Certifying the spin gap of a ring of 10 sites in the extended Hubbard model

The 10 sites have one orbital each, and the 10 bonds are 1–2–…–10 and 1–10. The Hamiltonian is H = −t Σ hᵢⱼ + U Σ nᵢ↑nᵢ↓ + V Σ (nᵢ − 1)(nⱼ − 1), where hᵢⱼ = Σσ (c†ᵢσ cⱼσ + h.c.) hops along a bond. Here t = 1, U = 3 and V = 1.5 on the bonds, so energies are in units of t.

For nine electrons in this finite lattice model, E(S) is the lowest energy with total spin S. Which spin lies lowest, and by how much?

Bounds are rounded outwards (lower ones down, upper ones up). Gaps and percentages come from the rounded numbers.

The one-electron levels are ±2, ±1.618 (twice) and ±0.618 (twice), so nine free electrons leave an open shell, with three in the two orbitals at −0.618. The table has the first four of the five possible spins.

S | multiplets | free electrons | E(S) ≤ (Lanczos vector)
1/2 | 27,720 | −12.33 | −9.999
3/2 | 19,800 | −11.09 | −8.799
5/2 | 4,950 | −8.85 | −6.890
7/2 | 440 | −5.62 | −4.431

The trial states suggest Δ = E(3/2) − E(1/2) ≈ 1.200, but a positive lower bound on Δ needs a lower bound on E(3/2) above −9.999. We minimize ⟨H⟩ over moments for which ⟨A†B⟩ is a positive semidefinite matrix, and verify the dual solution in interval arithmetic. The sector enters as ⟨A†Z⟩ = 0 for Z = Σnᵢ − 9 and the total Sᶻ − S and S⁺, which annihilate a multiplet's top state. Moments are averaged over the 20 permutations of the sites that preserve H. Rung 0 draws A and B from 1, cᵢσ, nᵢ, nᵢ↑nᵢ↓, cᵢ↑cᵢ↓ and the spins Sᵢ, and each later rung adds a family, all together with adjoints, spin-rotated images and i ↔ j.

rung | added | moments | seconds | E(1/2) ≥ | E(3/2) ≥ | Δ ≥ | Δ ≤
0 | – | 53 and 53 | 0.1 | −13.527 | −12.291 | −2.292 | 4.728
1 | nᵢ↓cᵢ↑ on the 10 sites | 73 and 73 | 0.1 | −13.527 | −12.291 | −2.292 | 4.728
2 | c†c and cc on all 45 pairs (the D, Q and G conditions) | 497 and 497 | 9.8 | −10.276 | −9.126 | 0.873 | 1.477
3 | Sᶻᵢcⱼ↑ + S⁻ᵢcⱼ↓ on the 10 bonds | 539 and 539 | 9.9 | −10.276 | −9.126 | 0.873 | 1.477
4 | nᵢcⱼ↑ on the 10 bonds | 612 and 612 | 9.8 | −10.275 | −9.126 | 0.873 | 1.476
5 | c†ⱼ↓cᵢ↑cᵢ↓ on the 10 bonds | 712 and 712 | 11 | −10.271 | −9.120 | 0.879 | 1.472
6 | Sᶻᵢcₖ↑ + S⁻ᵢcₖ↓ on the 10 pairs i, k two bonds apart | 841 and 841 | 11 | −10.264 | −9.114 | 0.885 | 1.465
7 | the spin-½ parts of c†cc, one factor per site, on the 10 connected triples | 1370 and 1370 | 29 | −10.172 | −9.012 | 0.987 | 1.373

Rung 2 is the first to prove Δ > 0, and the last bracket is 32% as wide as the expected gap. For the other spins, rung 2 without the condition on S⁺ gives E(S) ≥ −7.175 for all S ≥ 5/2. So the ground state is a doublet, and these bounds put every other spin at least 0.987 higher. The differences of each rung's two lower bounds, 1.236, 1.150, 1.150, 1.149, 1.151, 1.150 and 1.160 from rung 1 on, are only estimates. At rung 7, a rotation-invariant mixture with only ⟨S²⟩ ≥ 15/4 has 636 moments and gives E(3/2) ≥ −9.613, a loss of 0.601. Keeping Sᶻ = 3/2 but dropping the condition on S⁺ gives −9.012, with no loss at these digits.

Some uncertified moments at rung 7, beside the symmetry-averaged trial states', are:

moment | S = 1/2, optimum | S = 1/2, trial | S = 3/2, optimum | S = 3/2, trial
⟨Sᶻ₁⟩ | 0.050 | 0.050 | 0.150 | 0.150
⟨h₁₂⟩ | 1.159 | 1.173 | 1.032 | 1.049
electrons per orbital at −2.000 | 1.953 | 1.964 | 1.933 | 1.949
electrons per orbital at −1.618 | 1.932 | 1.942 | 1.888 | 1.920
electrons per orbital at −0.618 | 1.426 | 1.443 | 1.043 | 1.025
electrons per orbital at 0.618 | 0.107 | 0.087 | 0.509 | 0.504
electrons per orbital at 1.618 | 0.043 | 0.035 | 0.069 | 0.056

For other values of V the first rungs give these lower bounds on Δ.

V | E(1/2) ≤ | E(3/2) ≤ | difference | rung 1 | rung 2 | rung 3 | rung 4 | rung 5 | rung 6 | rung 7
0 | −7.782 | −6.988 | 0.794 | −0.252 | 0.476 | 0.495 | 0.509 | 0.557 | 0.577 | 0.620
0.375 | −8.193 | −7.340 | 0.853 | −0.665 | 0.555 | 0.555 | 0.571 | 0.611 | 0.629 | 0.680
0.75 | −8.679 | −7.749 | 0.930 | −1.118 | 0.618 | 0.618 | 0.629 | 0.662 | 0.678 | 0.750
3 | −16.010 | −12.628 | 3.382 | −4.884 | 2.302 | 2.302 | 2.307 | 2.316 | 2.328 | 2.545